The transverse-field Ising model on a sawtooth chain of 3 triangles, at Γ = 0.5

With Pauli matrices on 7 sites, H = C − Γ Σ Xᵢ and C = Σ J ZᵢZⱼ over 9 bonds:
J = −1 on 1–2, 1–3, 2–3, 3–4, 3–5, 4–5, 5–6, 5–7, 6–7
Bound the lowest energy E₀.

Bounds are rounded outwards (lower ones down, upper ones up), and the values g(b) are rounded down before they are summed. Errors come from the printed bounds.

C is least, −9, in 2 configurations, such as all up. So −9 − 7×0.5 = −12.5 ≤ E₀ ≤ −9. Give each site half of its bonds' energy, of size at most ½Σ|J|. Xᵢ anticommutes with that, so E₀ ≥ −5×√(0.5² + 1²) − 2×√(0.5² + 2²) ≥ −9.714.

No off-diagonal element is positive, so E₀ ≥ min Hψ/ψ over configurations, for any ψ > 0 (Barta). Take ψ = r^(C/2) with r = 0.52. If flipping site i raises C by 2bᵢ, then Hψ/ψ = Σ g(bᵢ) with g(b) = −b/2 − 0.5×0.52ᵇ, which is at least −2.037 at b = 4, −1.136 at 2, −0.5 at 0, −0.85 at −2, −4.839 at −4. The worst configuration at each value of C:
C | configurations | down spins of the worst | Hψ/ψ
−9 | 2 | {} | 2g(4) + 5g(2) ≥ −9.754
−5 | 18 | {1} | g(4) + 4g(2) + g(0) + g(−2) ≥ −7.931
−1 | 54 | {3} | 3g(2) + 3g(0) + g(−4) ≥ −9.747
3 | 54 | {1,5} | 5g(0) + g(−2) + g(−4) ≥ −8.189
So Barta's bound is E₀ ≥ −9.754.

The eigenvector certifies −9.37644 ≤ E₀ ≤ −9.37643. It has mean X ≈ 0.22, and weight ≈ 0.92 on the 2 minima of C. Optimized Barta and Rayleigh bounds, with sizes counted after symmetry, and errors from that upper end relative to the 0.37643 that it gains below −9:
  log ψ ∝ C (1 parameter): −9.749 (99.0%) and −9.231 (39%)
  a weight per bond (4 parameters): −9.469 (25%) and −9.312 (17%)
  + ZᵢZⱼ at distance 2 (6 parameters): −9.413 (9.7%) and −9.348 (7.6%)
  + all ZᵢZⱼ (7 parameters): −9.399 (6.0%) and −9.359 (4.6%)
  + any function of each bᵢ (9 parameters): −9.3842 (2.1%) and −9.3735 (0.78%)
Minimizing ⟨H⟩ subject only to ⟨O†O⟩ ≥ 0 needs no enumeration. It gives −9.457 (21%; 24 moments) with O spanned by 1 and single Paulis, −9.457 (21%; 44 moments) with bond ZZ too and −9.3781 (0.44%; 182 moments, 0.1 s) with all bond strings.

The two simple lower bounds at other fields, each retuned:
Γ | anticommutation ≥ | r | Barta ≥ | E₀ ≤
0.25 | −9.19 | 0.43 | −9.25 | −9.09
1 | −11.55 | 0.636 | −11.35 | −10.54
3 | −23.03 | 0.836 | −22.44 | −21.89
10 | −70.65 | 0.9497 | −70.39 | −70.23